Raising a lower bound with T1 and T2 operators, a few at a time: 5 electrons in 4 orbitals of AsH⁻ at 2.15 Å

AsH⁻, with its nuclei 2.15 Å apart along z. We keep 5 electrons in 4 atom-centred combinations of ROHF/def2-SVP orbitals of the doublet, and freeze the other 30. They are 1 = p(As→H), 2 = s(H), 3 = px(As), 4 = py(As).

Let a_p and b_p remove an up and a down electron from orbital p, and E_pq = a_p†a_q + b_p†b_q. Then H = Σ h_pq E_pq + ½ Σ (pq|rs) (E_pq E_rs − δ_qr E_ps) is defined by these rounded integrals, with h_pq = h_qp and (pq|rs) = (qp|rs) = (rs|pq). Any others are set to zero. That can drop small repulsion integrals, apart from their mean field, which we add to h. With that and the rounding, this H is only a model of the active space. Energies are in millihartree.
h11 = −1302, h22 = −1231, h33 = −1226, h44 = −1232, h12 = −109
(11|11) = 408, (11|22) = 280, (11|33) = 341, (11|44) = 343, (22|22) = 646, (22|33) = 217, (22|44) = 218, (33|33) = 372, (33|44) = 331, (44|44) = 377
(12|12) = 9, (13|13) = 24, (14|14) = 24, (34|34) = 22
(11|12) = −2, (33|12) = −8, (44|12) = −8

E₀ is the lowest energy of this finite-basis H for 5 electrons with total spin 1/2. ⟨H⟩ is linear in the moments γ_pq = ⟨E_pq⟩ and Γ(pq|rs) = ⟨E_pq E_rs⟩ − δ_qr γ_ps, the spin-free one- and two-electron reduced density matrices (RDMs). As H is real, we can take the state to be real, with γ_pq = γ_qp and Γ(pq|rs) = Γ(rs|pq) = Γ(qp|sr). Minimizing ⟨H⟩ over all values of the moments that meet a chosen set of necessary conditions is a semidefinite program, and gives a lower bound (the variational 2-RDM method, or bootstrap).

Our operators are the excitations E_pq, the triplet excitations M_pq = √6 b_p†a_q, the singlet pairs S_pq = b_q a_p + b_p a_q, the triplet pairs T_pq = √6 a_q a_p, the hole pairs S† and T†, and c_p = √2 a_p and c†. The square roots only clear fractions. Averaging a state over all directions of its spin leaves γ and Γ unchanged, so we always do so, for trial states too. Then γ and Γ determine the averages of our operators' products, through ⟨a_p†a_q⟩ = γ_pq/2, ⟨a_p†b_r†b_s a_q⟩ = [2Γ(pq|rs) + Γ(ps|rq)]/6 and ⟨a_p†a_r†a_s a_q⟩ = [Γ(pq|rs) − Γ(ps|rq)]/6, and the same with a and b exchanged.

The N-representability conditions that we impose are:
- Sum rules, two for the number of electrons and one for the total spin: Σ γ_pp = 5, Σ_r Γ(pq|rr) = 4γ_pq and Σ Γ(pq|qp) = −4.
- The square O†O has ⟨O†O⟩ ≥ 0 for every real combination O of the operators in a chosen basis, so that their moment matrix ⟨A†B⟩ is positive semidefinite. It has a block for each type of operator, and the constant 1 counts as type E. Complete blocks give the P (S, T), Q (S†, T†) and G (E, M) conditions.

For a cubic operator O, the three-body terms cancel in the anticommutator {O†, O} = O†O + OO†, which we take as its square. So ⟨{O†, O}⟩ ≥ 0 is one more condition on the same moments (Erdahl). Cubic operators in the basis get blocks of their own, with entries ⟨{A†, B}⟩. The blocks Ec and Ma hold the products E_pq c_r (spin 1/2) and M_pq a_r (spin 3/2), and if complete they give the T2 condition. Sc and Ta hold S_pq c_r (spin 1/2) and T_pq a_r (spin 3/2), and give T1. Not all are independent, as S_pq c_r + S_qr c_p + S_rp c_q = 0. As in the T2′ condition, block Ec can also take linear operators L′ and L″, through ⟨(O + L′)†(O + L′) + (O + L″)(O + L″)†⟩ ≥ 0. We still write this as ⟨{O†, O}⟩, counting L′ and L″ among O's terms and marking them, as in c1′ and c1″.

This H is small enough to diagonalize, so we do that first. To make a trial state, we take the main kets of the exact lowest state, and optimize and round their amplitudes. This trial state, which we don't normalize, gives an upper bound. In its kets, pq creates the singlet pair a_p†b_q† + a_q†b_p†, pp creates a_p†b_p†, and a lone p creates a_p†.
ψ = 100|12 33 4⟩ + 89|22 33 4⟩ + 43|11 33 4⟩ + 12|14 33 2⟩ − 5|11 22 4⟩
Its energy is U ≈ −3463.828, and its correlation energy, counted from the determinant of its most occupied natural orbitals, is 24. The orbitals hold 0.78, 1.22, 2.00 and 1.00 electrons. By the gap we mean U minus the lower bound, and by a gain or loss a rise or fall of the lower bound. We also use E₀ to judge our progress and decide when to stop.

We start with every linear and quadratic operator in the basis. The bound is then −3465.107.

At each step we look for single operators or small groups that would rule out the current minimizer, and shortlist them, mainly by cheap estimates that use ψ. We try each candidate by solving again, and keep the one that raises the bound most per operator. Those that we show or work through are picked afterwards: the winner, and a sample that favours large gains and violations. Choices are made before rounding, and ties or very near ties are broken arbitrarily. Gains, losses and computed bounds follow from the rounded gaps, so a very small gain or loss shows as zero. Moments, matrix entries, weights and other diagnostics are each rounded from unrounded values, so they can disagree in the last digits, or show as zero when small. Numbers are computed in floating point unless they are called proved. Proved bounds are rounded outwards, and the windows between them come from the printed numbers, as do percentages. By the minimizer we mean the optimal moments, taken near their analytic centre if they aren't unique.

The dual solution is a certificate: it writes ⟨H⟩ as the bound plus nonnegative terms, such as weighted squares. A term's slack is its value in ψ, so the slacks add up to the gap and show where the bound, or ψ, falls short. In a tight certificate, an operator's square can therefore have a large weight only if the operator nearly annihilates ψ. A certificate's split into squares isn't unique, so squares that we quote in different places can come from different splits. If a square averages to −v at the minimizer, forcing it up to zero should raise the bound by about kv²/2, where k is its stiffness. A new operator often gains more than that, since it allows other squares too. One extra solve gives the stiffness of every square: 1/k = gᵀ(∇²Φ)⁻¹g, where g is the gradient of that average with respect to the independent moments, and Φ = −μ Σ log det is the interior-point solver's barrier, summed over the blocks and scalar inequalities, at the central path's point with μ = gap/200.

Step 1. The gap is 1.279. We try 22 candidates, and show 8.
Slack in each block or other part of the certificate, leaving out any that rounds to zero: E 0.01, M 0.62, S 0.07, S† 0.37, T† 0.21.
Terms with most slack, taking at most one from each block: the square of M12 − 0.96 M11 − 0.88 M21 + 0.4 M22 + … with weight 27 has 0.59; the square of S33† + 0.68 S44† + 0.18 S22† + 0.15 S11† + … with weight 29 has 0.27.
(a) The minimizer has Γ(13|23) = 0.07 (0.03 in ψ; coefficient 0 in ⟨H⟩) and γ11 = 0.786 (0.782 in ψ). For A = S22c1 and B = S33c2,
⟨{A†, A}⟩ = 8 − 4γ11 − 8γ22 + 4Γ(11|22) + 4Γ(22|22) = −0.004
⟨{A†, B}⟩ = −4Γ(13|23) = −0.29, ⟨{B†, B}⟩ = 8 − 4γ22 − 8γ33 + 4Γ(22|33) + 4Γ(33|33) = 4.36
So O = A + 0.07B has ⟨{O†, O}⟩ = −0.023, against 0.012 in ψ.
Adding S22c1 and S33c2 would give the enlarged matrix the lowest eigenvalue −0.023, whose eigenvector's square has stiffness 1500, which suggests a gain of 0.40. They gain 0.432, and separately they gain 0.017 and 0.000.
(b) The minimizer has Γ(14|41) = −0.58 (−0.51 in ψ; coefficient 24 in ⟨H⟩, counting every term with this moment) and Γ(11|11) = 0.141 (0.135 in ψ). For A = M11a2, B = M32a3 and C = M42a4,
⟨{A†, A}⟩ = 3γ11 − 3Γ(11|11) − Γ(11|22) − 2Γ(12|21) = 0.009
⟨{A†, B}⟩ = Γ(11|33) + 2Γ(13|31) = −0.03, ⟨{B†, B}⟩ = 3γ33 − Γ(22|33) − 2Γ(23|32) − 3Γ(33|33) = 0.24
⟨{A†, C}⟩ = Γ(11|44) + 2Γ(14|41) = −0.32, ⟨{B†, C}⟩ = −Γ(33|44) − 2Γ(34|43) = 0, ⟨{C†, C}⟩ = 3γ44 − Γ(22|44) − 2Γ(24|42) − 3Γ(44|44) = 2.39
So O = A + 0.1B + 0.1C has ⟨{O†, O}⟩ = −0.035, against 0.013 in ψ.
Adding M11a2, M32a3 and M42a4 would give eigenvalue −0.036 and stiffness 1100, so we expect 0.71. They gain 0.451, though none of them helps alone.
(c) The minimizer has Γ(14|41) = −0.581 (−0.51 in ψ; coefficient 24 in ⟨H⟩), Γ(22|44) = 1.352 (1.22 in ψ), γ44 = 1.092, Γ(11|22) = 0.655, Γ(11|44) = 0.84, Γ(12|21) = 0.636 and Γ(24|42) = −0.512. For O = E41c2 − 0.6 E42c1,
⟨{O†, O}⟩ = [2γ44 + Γ(11|22) + 2Γ(14|41) − Γ(22|44)] + 0.36[2γ44 + Γ(11|22) − Γ(11|44) + 2Γ(24|42)] − 1.2[Γ(12|21) − γ44 − Γ(14|41) − Γ(24|42)] = 0.325 + 0.351 − 0.764 = −0.088, against 0.0091 in ψ.
Adding E41c2 and E42c1 would give eigenvalue −0.065 and stiffness 21, so we expect 0.044. They gain 0.013, though neither helps alone.
Gains from other candidates: M11a2 and M42a4 → 0.294; S11c2 and S44c1 → 0.039; S14c2 and S24c1 → 0.007; S22c1 → 0.017; S22c1 and S44c1 → 0.063.
We keep S22c1 and S33c2. The new certificate has S33c2 in the square of S22c1 + 0.05 S33c2, with weight 33.

Step 2. The gap is 0.847. We try 14 candidates, and show 8.
(a) The minimizer has γ44 = 1.077 (1.00 in ψ), Γ(14|41) = −0.566 (−0.51 in ψ; coefficient 24 in ⟨H⟩), γ11 = 0.782, γ22 = 1.218, Γ(11|22) = 0.653, Γ(11|44) = 0.833, Γ(12|21) = 0.633, Γ(22|44) = 1.318 and Γ(24|42) = −0.506. For O = S14c2 − 0.6 S24c1,
⟨{O†, O}⟩ = [4 − 2γ11 − 2γ22 − 2γ44 + Γ(11|22) + 2Γ(11|44) + 2Γ(14|41) + Γ(22|44)] + 0.36[4 − 2γ11 − 2γ22 − 2γ44 + Γ(11|22) + Γ(11|44) + 2Γ(22|44) + 2Γ(24|42)] − 1.2[γ11 + γ22 + γ44 + Γ(12|21) − 2 − Γ(11|44) − Γ(14|41) − Γ(22|44) − Γ(24|42)] = 0.351 + 0.344 − 0.757 = −0.062, against 0.0091 in ψ.
Adding S14c2 and S24c1 would give eigenvalue −0.044 and stiffness 12, so we expect 0.012. They gain 0.003, though neither helps alone.
(b) The minimizer has Γ(14|24) = 0.018 (0.000 in ψ; coefficient 0 in ⟨H⟩) and Γ(22|22) = 0.567 (0.574 in ψ). For A = S22c1, B = S44c2 and C = S33c2,
⟨{A†, A}⟩ = 8 − 4γ11 − 8γ22 + 4Γ(11|22) + 4Γ(22|22) = 0.011
⟨{A†, B}⟩ = −4Γ(14|24) = −0.072, ⟨{B†, B}⟩ = 8 − 4γ22 − 8γ44 + 4Γ(22|44) + 4Γ(44|44) = 0.40
⟨{A†, C}⟩ = −4Γ(13|23) = −0.22, ⟨{B†, C}⟩ = 4Γ(34|34) = 0.01, ⟨{C†, C}⟩ = 8 − 4γ22 − 8γ33 + 4Γ(22|33) + 4Γ(33|33) = 4.48
So O = A + 0.2B + 0.05C has ⟨{O†, O}⟩ = −0.012, against 0.0058 in ψ.
Adding S44c2 would give eigenvalue −0.012 and stiffness 1300, so we expect 0.094. It gains 0.102.
(c) The minimizer has Γ(22|22) = 0.567 (0.574 in ψ) and Γ(13|23) = 0.055 (0.034 in ψ; coefficient 0 in ⟨H⟩). For A = S22c1, B = S33c2 and C = S33c1,
⟨{A†, A}⟩ = 8 − 4γ11 − 8γ22 + 4Γ(11|22) + 4Γ(22|22) = 0.011
⟨{A†, B}⟩ = −4Γ(13|23) = −0.220, ⟨{B†, B}⟩ = 8 − 4γ22 − 8γ33 + 4Γ(22|33) + 4Γ(33|33) = 4.48
⟨{A†, C}⟩ = 4Γ(23|23) = −0.099, ⟨{B†, C}⟩ = −4γ12 + 4Γ(12|33) = 3.31, ⟨{C†, C}⟩ = 8 − 4γ11 − 8γ33 + 4Γ(11|33) + 4Γ(33|33) = 2.92
So O = A + 0.14B − 0.13C has ⟨{O†, O}⟩ = −0.0082, against 0.0031 in ψ.
Adding S33c1 would give eigenvalue −0.0079 and stiffness 1800, so we expect 0.056. It gains 0.167.
Gains from other candidates: E41c2 and E42c1 → 0.003; M11a2, M21a2 and M42a4 → 0.034; M11a2, M32a3 and M42a4 → 0.138; M11a2, M41a4 and M42a4 → 0.024; S44c1 → 0.087.
We keep S33c1, which takes three electrons from p(As→H) and px(As).

Step 3. The gap is 0.680. We try 17 candidates, and show 9.
Slack by part: M 0.57, S 0.04, S† 0.05, Sc 0.02.
Terms with most slack: the square of M12 − 0.77 M11 − 0.67 M21 + 0.49 M22 + … with weight 30 has 0.42.
The minimizer has Γ(22|44) = 1.38 (1.22 in ψ) and Γ(11|44) = 0.88 (0.78 in ψ). For A = M22a4, B = M11a4 and C = M41a2,
⟨{A†, A}⟩ = 3γ22 − 3Γ(22|22) − Γ(22|44) − 2Γ(24|42) = 1.657
⟨{A†, B}⟩ = −Γ(11|22) − 2Γ(12|21) = −1.9236, ⟨{B†, B}⟩ = 3γ11 − 3Γ(11|11) − Γ(11|44) − 2Γ(14|41) = 2.232
⟨{A†, C}⟩ = 3Γ(14|24) = 0.0829, ⟨{B†, C}⟩ = −3Γ(14|24) = −0.083, ⟨{C†, C}⟩ = 3γ44 + Γ(11|22) − 2Γ(11|44) − Γ(12|21) − Γ(14|41) − 2Γ(22|44) − Γ(24|42) = 0.017
So O = A + 0.84B − 0.6C has ⟨{O†, O}⟩ = −0.0094, against 0.0044 in ψ.
Adding M11a4, M22a4 and M41a2 would give eigenvalue −0.0044 and stiffness 140, so we expect 0.001. They gain 0.004, though none of them helps alone.
Other candidates:
add | lowest eigenvector of the enlarged matrix | eigenvalue −v | eigenvector's square in ψ | k | kv²/2 | gain
E41c2, E42c1 | 0.8 E41c2 − 0.5 E42c1 | −0.032 | 0.0037 | 41 | 0.021 | 0.031
M11a2, M32a3, M42a4 | M11a2 + 0.1 M42a4 + 0.1 M32a3 | −0.017 | 0.016 | 430 | 0.062 | 0.150
M11a2, M41a4, M42a4 | M11a2 + 0.1 M42a4 − 0.023 M41a4 | −0.015 | 0.015 | 380 | 0.043 | 0.097
M11a2, M42a4 | M11a2 + 0.1 M42a4 | −0.013 | 0.016 | 380 | 0.032 | 0.083
S11c2 | 0.8 S22c1 − 0.6 S11c2 − 0.1 S33c1 + 0.09 S33c2 | −0.012 | 0.0007 | 580 | 0.042 | 0.050
S12c4, S24c1 | 0.9 S24c1 + 0.5 S12c4 | −0.015 | 0.0014 | 300 | 0.034 | 0.045
S14c2, S24c1 | 0.8 S14c2 − 0.5 S24c1 | −0.040 | 0.0036 | 44 | 0.035 | 0.045
S44c2 | S22c1 + 0.2 S44c2 + 0.09 S33c2 − 0.07 S33c1 | −0.018 | 0.0007 | 1200 | 0.19 | 0.175
We keep S44c2, which takes three electrons from s(H) and py(As).

Step 4. The gap is 0.505. We try 18 candidates, and show 6.
Slack by part: E 0.07, M 0.30, S 0.07, S† 0.03, Sc 0.04.
Terms with most slack: the square of M21 − 0.92 M12 + 0.74 M11 − 0.59 M22 + … with weight 33 has 0.28; the square of E41 − 0.57 E42 + … with weight 1.7 has 0.07.
(a) The minimizer has Γ(14|41) = −0.538 (−0.505 in ψ; coefficient 24 in ⟨H⟩), γ44 = 1.007, Γ(11|22) = 0.652, Γ(11|44) = 0.79, Γ(12|21) = 0.640, Γ(22|44) = 1.226 and Γ(24|42) = −0.467. For O = E41c2 − 0.6 E42c1,
⟨{O†, O}⟩ = [2γ44 + Γ(11|22) + 2Γ(14|41) − Γ(22|44)] + 0.36[2γ44 + Γ(11|22) − Γ(11|44) + 2Γ(24|42)] − 1.2[Γ(12|21) − γ44 − Γ(14|41) − Γ(24|42)] = 0.364 + 0.339 − 0.766 = −0.063, against 0.0091 in ψ.
Adding E41c2 and E42c1 would give eigenvalue −0.047 and stiffness 96, so we expect 0.11. They gain 0.085, though neither helps alone.
(b) The minimizer has Γ(12|21) = 0.640 (0.629 in ψ; coefficient 9 in ⟨H⟩) and Γ(14|41) = −0.538 (−0.505 in ψ; coefficient 24 in ⟨H⟩). For A = M11a2 and B = M42a4,
⟨{A†, A}⟩ = 3γ11 − 3Γ(11|11) − Γ(11|22) − 2Γ(12|21) = 0.011
⟨{A†, B}⟩ = Γ(11|44) + 2Γ(14|41) = −0.29, ⟨{B†, B}⟩ = 3γ44 − Γ(22|44) − 2Γ(24|42) − 3Γ(44|44) = 2.69
So O = A + 0.1B has ⟨{O†, O}⟩ = −0.020, against 0.013 in ψ.
Adding M11a2 and M42a4 would give eigenvalue −0.020 and stiffness 580, so we expect 0.12. They gain 0.065, though neither helps alone.
(c) The minimizer has Γ(14|41) = −0.538 (−0.505 in ψ; coefficient 24 in ⟨H⟩). For A = S14c2 and B = S12c4,
⟨{A†, A}⟩ = 4 − 2γ11 − 2γ22 − 2γ44 + Γ(11|22) + 2Γ(11|44) + 2Γ(14|41) + Γ(22|44) = 0.362
⟨{A†, B}⟩ = −2 + γ11 + γ22 + γ44 − Γ(11|22) − Γ(11|44) − Γ(12|21) − Γ(14|41) + Γ(24|42) = −1.001, ⟨{B†, B}⟩ = 4 − 2γ11 − 2γ22 − 2γ44 + 2Γ(11|22) + Γ(11|44) + 2Γ(12|21) + Γ(22|44) = 2.58
So O = A + 0.4B has ⟨{O†, O}⟩ = −0.026, against 0.0014 in ψ.
Adding S12c4 and S14c2 would give eigenvalue −0.022 and stiffness 500, so we expect 0.12. They gain 0.096, though neither helps alone.
Gains from other candidates: S11c4, S14c2 and S22c4 → 0.105; S12c4 and S24c1 → 0.096; S14c2 and S24c1 → 0.096.
We keep S12c4 and S14c2. To see why S14c2 and S12c4 go together, note that S14c2|12 33 4⟩ = −0.5 S12c4|12 33 4⟩ and S14c2|14 33 2⟩ = S12c4|12 33 4⟩. In ψ, |12 33 4⟩ and |14 33 2⟩ have amplitudes 100 and 12, so they cancel in S14c2 + 0.38 S12c4. Its square averages to 0.0029 in ψ, against 0.42 for S14c2 alone. The new certificate has S12c4 in the square of S14c2 + 0.39 S12c4, with weight 4.8.

Step 5. The gap is 0.409. We try 19 candidates, and show 11.
(a) The minimizer has γ33 = 1.977 (1.998 in ψ). For A = E31c2 and B = E32c1,
⟨{A†, A}⟩ = 2γ33 + Γ(11|22) + 2Γ(13|31) − Γ(22|33) = 0.641
⟨{A†, B}⟩ = −γ33 + Γ(12|21) − Γ(13|31) − Γ(23|32) = 0.6501, ⟨{B†, B}⟩ = 2γ33 + Γ(11|22) − Γ(11|33) + 2Γ(23|32) = 0.645
So O = A − B has ⟨{O†, O}⟩ = −0.014, against 0.042 in ψ.
Adding E31c2 and E32c1 would give eigenvalue −0.0068 and stiffness 100, so we expect 0.002. They gain 0.005, though neither helps alone.
(b) The minimizer has Γ(12|21) = 0.637 (0.629 in ψ; coefficient 9 in ⟨H⟩) and Γ(22|44) = 1.243 (1.220 in ψ). For A = M22a4 and B = M11a4,
⟨{A†, A}⟩ = 3γ22 − 3Γ(22|22) − Γ(22|44) − 2Γ(24|42) = 1.647
⟨{A†, B}⟩ = −Γ(11|22) − 2Γ(12|21) = −1.925, ⟨{B†, B}⟩ = 3γ11 − 3Γ(11|11) − Γ(11|44) − 2Γ(14|41) = 2.202
So O = A + 0.9B has ⟨{O†, O}⟩ = −0.034, against 0.0009 in ψ.
Adding M11a4 and M22a4 would give eigenvalue −0.021 and stiffness 280, so we expect 0.062. They gain 0.154, though neither helps alone.
Gains from other candidates: M11a2 and M42a4 → 0.014; M11a4, M22a4 and M33a4 → 0.154; M12a4, M21a4 and M22a4 → 0.137; M21a2 and M41a4 → 0.009; M41a2 → 0.021; S11c2 → 0.006; S11c4 and S22c4 → 0.070; S12c3 and S23c1 → 0.052; T12a4 → 0.042.
We keep M11a4 and M22a4. Note that M22a4|12 33 4⟩ = −M11a4|12 33 4⟩ and M22a4|14 33 2⟩ = M11a4|12 33 4⟩. In ψ, |12 33 4⟩ and |14 33 2⟩ have amplitudes 100 and 12, so they cancel in M22a4 + 0.88 M11a4. Its square averages to 0 in ψ, against 1.7 for M22a4 alone. The new certificate has M11a4 in the square of M22a4 + 0.88 M11a4, with weight 6.3.

Step 6. The gap is 0.255. We try 16 candidates, and show 6.
Terms with most slack: the square of M12 − M21 + 0.74 M22 − 0.66 M11 + … with weight 21 has 0.17.
(a) The minimizer has Γ(12|44) = 0.98 (0.90 in ψ; coefficient −16 in ⟨H⟩) and Γ(22|44) = 1.34 (1.22 in ψ). For A = M22a4, B = M12a4, C = M21a4 and D = M11a4,
⟨{A†, A}⟩ = 3γ22 − 3Γ(22|22) − Γ(22|44) − 2Γ(24|42) = 1.685
⟨{A†, B}⟩ = 3γ12 − 3Γ(12|22) − 2Γ(12|44) − Γ(14|42) = −0.585, ⟨{B†, B}⟩ = 3γ11 − 2Γ(11|22) − 2Γ(11|44) − Γ(12|21) − Γ(14|41) + Γ(22|44) − Γ(24|42) = 1.112
⟨{A†, C}⟩ = −3Γ(12|22) + Γ(12|44) − Γ(14|42) = −0.322, ⟨{B†, C}⟩ = −3Γ(12|12) = −0.822, ⟨{C†, C}⟩ = 3γ22 − 2Γ(11|22) + Γ(11|44) − Γ(12|21) − Γ(14|41) − 2Γ(22|44) − Γ(24|42) = 0.982
⟨{A†, D}⟩ = −Γ(11|22) − 2Γ(12|21) = −1.918, ⟨{B†, D}⟩ = −3Γ(11|12) + Γ(12|44) − Γ(14|42) = 0.614, ⟨{C†, D}⟩ = 3γ12 − 3Γ(11|12) − 2Γ(12|44) − Γ(14|42) = 0.350, ⟨{D†, D}⟩ = 3γ11 − 3Γ(11|11) − Γ(11|44) − 2Γ(14|41) = 2.18
So O = A + 0.8B + 0.8C + 0.5D has ⟨{O†, O}⟩ = −0.080, against 0.0003 in ψ.
Adding M12a4 and M21a4 would give eigenvalue −0.031 and stiffness 110, so we expect 0.053. They gain 0.040, and separately they gain 0.013 and 0.001.
(b) The minimizer has γ44 = 1.10 (1.00 in ψ) and Γ(14|41) = −0.55 (−0.51 in ψ; coefficient 24 in ⟨H⟩). For A = S14c2, B = S12c4 and C = S22c4,
⟨{A†, A}⟩ = 4 − 2γ11 − 2γ22 − 2γ44 + Γ(11|22) + 2Γ(11|44) + 2Γ(14|41) + Γ(22|44) = 0.4171
⟨{A†, B}⟩ = −2 + γ11 + γ22 + γ44 − Γ(11|22) − Γ(11|44) − Γ(12|21) − Γ(14|41) + Γ(24|42) = −1.0353, ⟨{B†, B}⟩ = 4 − 2γ11 − 2γ22 − 2γ44 + 2Γ(11|22) + Γ(11|44) + 2Γ(12|21) + Γ(22|44) = 2.570
⟨{A†, C}⟩ = 2γ12 − 2Γ(12|22) − 2Γ(12|44) − 2Γ(14|42) = −0.372, ⟨{B†, C}⟩ = −4γ12 + 4Γ(12|22) + 2Γ(12|44) = 0.798, ⟨{C†, C}⟩ = 8 − 8γ22 − 4γ44 + 4Γ(22|22) + 4Γ(22|44) = 1.49
So O = A + 0.4B + 0.04C has ⟨{O†, O}⟩ = −0.0018, against 0.0035 in ψ.
Adding S22c4 would give eigenvalue −0.0018 and stiffness 13000, so we expect 0.021. It gains 0.022.
Gains from other candidates: E41c1, E41c2 and E42c2 → 0.037; S11c4 → 0.003; S11c4 and S22c4 → 0.041; S44c1 → 0.014.
We keep S22c4, which takes three electrons from s(H) and py(As).

Step 7. The gap is 0.233. We try 12 candidates, and show 5.
Slack by part: E 0.003, M 0.141, S 0.007, S† 0.019, Sc 0.063.
(a) The minimizer has Γ(12|44) = 0.96 (0.90 in ψ; coefficient −16 in ⟨H⟩) and Γ(22|44) = 1.32 (1.22 in ψ). For A = M22a4, B = M12a4, C = M21a4 and D = M11a4,
⟨{A†, A}⟩ = 3γ22 − 3Γ(22|22) − Γ(22|44) − 2Γ(24|42) = 1.683
⟨{A†, B}⟩ = 3γ12 − 3Γ(12|22) − 2Γ(12|44) − Γ(14|42) = −0.552, ⟨{B†, B}⟩ = 3γ11 − 2Γ(11|22) − 2Γ(11|44) − Γ(12|21) − Γ(14|41) + Γ(22|44) − Γ(24|42) = 1.098
⟨{A†, C}⟩ = −3Γ(12|22) + Γ(12|44) − Γ(14|42) = −0.341, ⟨{B†, C}⟩ = −3Γ(12|12) = −0.822, ⟨{C†, C}⟩ = 3γ22 − 2Γ(11|22) + Γ(11|44) − Γ(12|21) − Γ(14|41) − 2Γ(22|44) − Γ(24|42) = 0.996
⟨{A†, D}⟩ = −Γ(11|22) − 2Γ(12|21) = −1.918, ⟨{B†, D}⟩ = −3Γ(11|12) + Γ(12|44) − Γ(14|42) = 0.593, ⟨{C†, D}⟩ = 3γ12 − 3Γ(11|12) − 2Γ(12|44) − Γ(14|42) = 0.382, ⟨{D†, D}⟩ = 3γ11 − 3Γ(11|11) − Γ(11|44) − 2Γ(14|41) = 2.18
So O = A + 0.8B + 0.8C + 0.5D has ⟨{O†, O}⟩ = −0.051, against 0.0003 in ψ.
Adding M12a4 and M21a4 would give eigenvalue −0.020 and stiffness 110, so we expect 0.022. They gain 0.019, and separately they gain 0.007 and 0.001.
(b) The minimizer has γ44 = 1.08 (1.00 in ψ) and Γ(12|44) = 0.96 (0.90 in ψ; coefficient −16 in ⟨H⟩). For A = S14c2, B = S11c4 and C = S22c4,
⟨{A†, A}⟩ = 4 − 2γ11 − 2γ22 − 2γ44 + Γ(11|22) + 2Γ(11|44) + 2Γ(14|41) + Γ(22|44) = 0.417
⟨{A†, B}⟩ = 2γ12 − 2Γ(11|12) + 2Γ(14|42) = 0.202, ⟨{B†, B}⟩ = 8 − 8γ11 − 4γ44 + 4Γ(11|11) + 4Γ(11|44) = 1.33
⟨{A†, C}⟩ = 2γ12 − 2Γ(12|22) − 2Γ(12|44) − 2Γ(14|42) = −0.342, ⟨{B†, C}⟩ = 4Γ(12|12) = 1.095, ⟨{C†, C}⟩ = 8 − 8γ22 − 4γ44 + 4Γ(22|22) + 4Γ(22|44) = 1.47
So O = A − 0.8B + 0.8C has ⟨{O†, O}⟩ = −0.063, against 0.0068 in ψ.
Adding S11c4 would give eigenvalue −0.028 and stiffness 49, so we expect 0.019. It gains 0.019.
Gains from other candidates: E41c1, E41c2 and E42c2 → 0.016; M12a4 → 0.007; S11c2 → 0.001.
We keep S11c4, which takes three electrons from p(As→H) and py(As).

Step 8. The gap is 0.214. We try 15 candidates, and show 7.
Gains from some candidates: E14c1, E41c2 and E42c1 → 0.000; M12a4 → 0.000; M41a2 → 0.001; S11c2 → 0.004; S11c3, S12c3 and S22c3 → 0.000; S33c4 → 0.001; S44c1 → 0.005.
A larger group can help where its members can't. So when progress is slow, we may also add many of a block's operators at once, and repeatedly drop those that the certificate needs least. Of the groups along the way that are small enough for one step (never over 14) and keep over 15% of the gain that the pruning starts with, we take the one that gains most per operator. Blocks that are hardly violated or lack fewer than four operators are left out. A dash means that the operators added gain too little to be worth pruning, or that pruning left no such group. In block Ec the pruning starts from only 64 of the missing operators.
block | lowest eigenvalue if complete | missing operators | gain from all | group left by pruning | its gain | per operator
Ec | −0.0037 | 72 | 0.208 | E11c1, E12c2, E13c3, E21c2, E22c1, E23c3, E31c3, E32c3, E41c4, E42c4, c1′, c2′, c1″ | 0.144 | 0.011
Ma | −0.00036 | 22 | 0.003 | – | – | –
Sc | −0.0018 | 16 | 0.026 | S11c2, S11c3, S13c2, S22c3, S23c1, S44c1 | 0.025 | 0.0042
We keep E11c1, E12c2, E13c3, E21c2, E22c1, E23c3, E31c3, E32c3, E41c4, E42c4, c1′, c2′ and c1″.

With 23 operators added, the bound is −3463.898 and the gap is 0.070. We stop here, because little is left to gain in this way.

To judge what completing one block would gain, we can add up kv²/2 over the negative eigenvectors that it would have at the last minimizer:
block | lowest eigenvalue | Σ kv²/2 | gain
Ec | −0.0030 | 0.075 | 0.064
Ma | −0.00052 | 0.003 | 0.004
Sc | −0.0030 | 0.050 | 0.045
Ta | 0.0046 | 0 | 0.000
Completing every cubic block would leave a gap of 0.006.

A cheaper search takes the candidate with the highest score per operator at each step, without trying the others. Let −v be the lowest eigenvalue that the candidate's block would have at the minimizer, and s the average in ψ of that eigenvector's square. To offset the factors √6, we divide the violations in blocks Ma and Ta by 1.5 before comparing them. From the same start, each score picks up to 23 operators, and stops sooner if it finds no candidate that fits. These are its picks, and the gap after each:
By the violation v: E41c2 and E42c1 → 1.266; S13c2 and S23c1 → 0.902; S11c3 → 0.833; S22c3 → 0.745; S22c1, S33c2 and S44c2 → 0.508; E41c1 and E42c2 → 0.481; S33c1 → 0.258; M11a4 and M22a4 → 0.214; S11c2 → 0.206; S44c1 → 0.200; S14c2 and S24c1 → 0.191; S11c4 and S22c4 → 0.189; S33c4 → 0.188; M33a4 → 0.187; M41a2 → 0.186.
By the relative violation v/(v + s): M41a2 → 1.275; E41c2 and E42c1 → 1.007; M12a4 → 0.962; M11a4 and M21a4 → 0.914; M22a4 → 0.835; E41c1 → 0.786; E42c2 → 0.610; S22c1 and S33c2 → 0.478; S44c2 → 0.384; M33a4 → 0.382; S33c1 → 0.217; S11c2 → 0.210; S11c3, S12c3 and S22c3 → 0.202; S23c1 → 0.201; S44c1 → 0.196; S12c4 and S24c1 → 0.188; S33c4 → 0.187.
By their product v²/(v + s): E41c2 and E42c1 → 1.266; S13c2 and S23c1 → 0.902; S11c4, S14c2 and S22c4 → 0.898; S22c3 → 0.807; S11c3 → 0.744; S22c1, S33c1, S33c2 and S44c2 → 0.262; M11a4 and M22a4 → 0.218; S11c2 → 0.208; S24c1 → 0.196; S44c1 → 0.189; M33a4 → 0.188; M12a4 and M21a4 → 0.187; M41a2 → 0.186; S33c4 → 0.185.
By the estimate kv²/2, capped at gap × v/(v + s): M11a2, M32a3 and M42a4 → 0.828; S22c1 and S33c2 → 0.709; S11c3, S12c3 and S22c3 → 0.600; S33c1 → 0.447; S44c2 → 0.372; E41c1, E41c2, E42c1 and E42c2 → 0.258; M11a4 and M22a4 → 0.215; S11c2 → 0.206; E11c4, E14c1, E22c4 and E24c2 → 0.180; E44c4 → 0.177; S23c1 → 0.174.
The search above, which also added many operators at once and pruned them, left 0.070 after 23 operators.

The sum-of-squares certificate for the conditions that we chose, rounded to rational numbers and verified in exact arithmetic, proves E₀ ≥ −3463.898. These are some of its main squares:
weight | operator | slack
92 | S22† − 0.26 S11† + 0.21 S12† + … | <0.0001
28 | S12 − 0.88 S11 − 0.63 S22 − 0.09 S44 + … | 0.030
199 | c1′ + 0.77 c1″ − 0.57 E11c1 − 0.42 c2′ + … | 0.018
13 | c1″ − 0.52 E22c1 + 0.34 c2′ − 0.32 E11c1 + … | 0.002
4.0 | M22a4 + 0.88 M11a4 | 0.0001
1.7 | S14c2 + 0.56 S12c4 − 0.3 S22c4 + 0.3 S11c4 | 0.003
Note that S22†|11 33 4⟩ = S11†|22 33 4⟩. These kets have amplitudes 43 and 89 in ψ, so they cancel in S22† − 0.48 S11†. Its square averages to less than 0.0001 in ψ, against 0.27 for S22† alone.
The operator S12 − 0.8 S22 takes an electron from the antibonding combination of p(As→H) and s(H), φ1 − 0.8φ2 (where φ_p is orbital p), which holds only 0.08 electrons. So its square averages to only 0.079 in ψ, against 1.3 for S12 alone.

With the trial state, we have proved −3463.898 ≤ E₀ ≤ −3463.828, a window of 0.070, or 0.29% of ψ's correlation energy. Our earlier diagonalization gave E₀ ≈ −3463.834, so the lower bound is off by 0.064 and the upper by 0.006.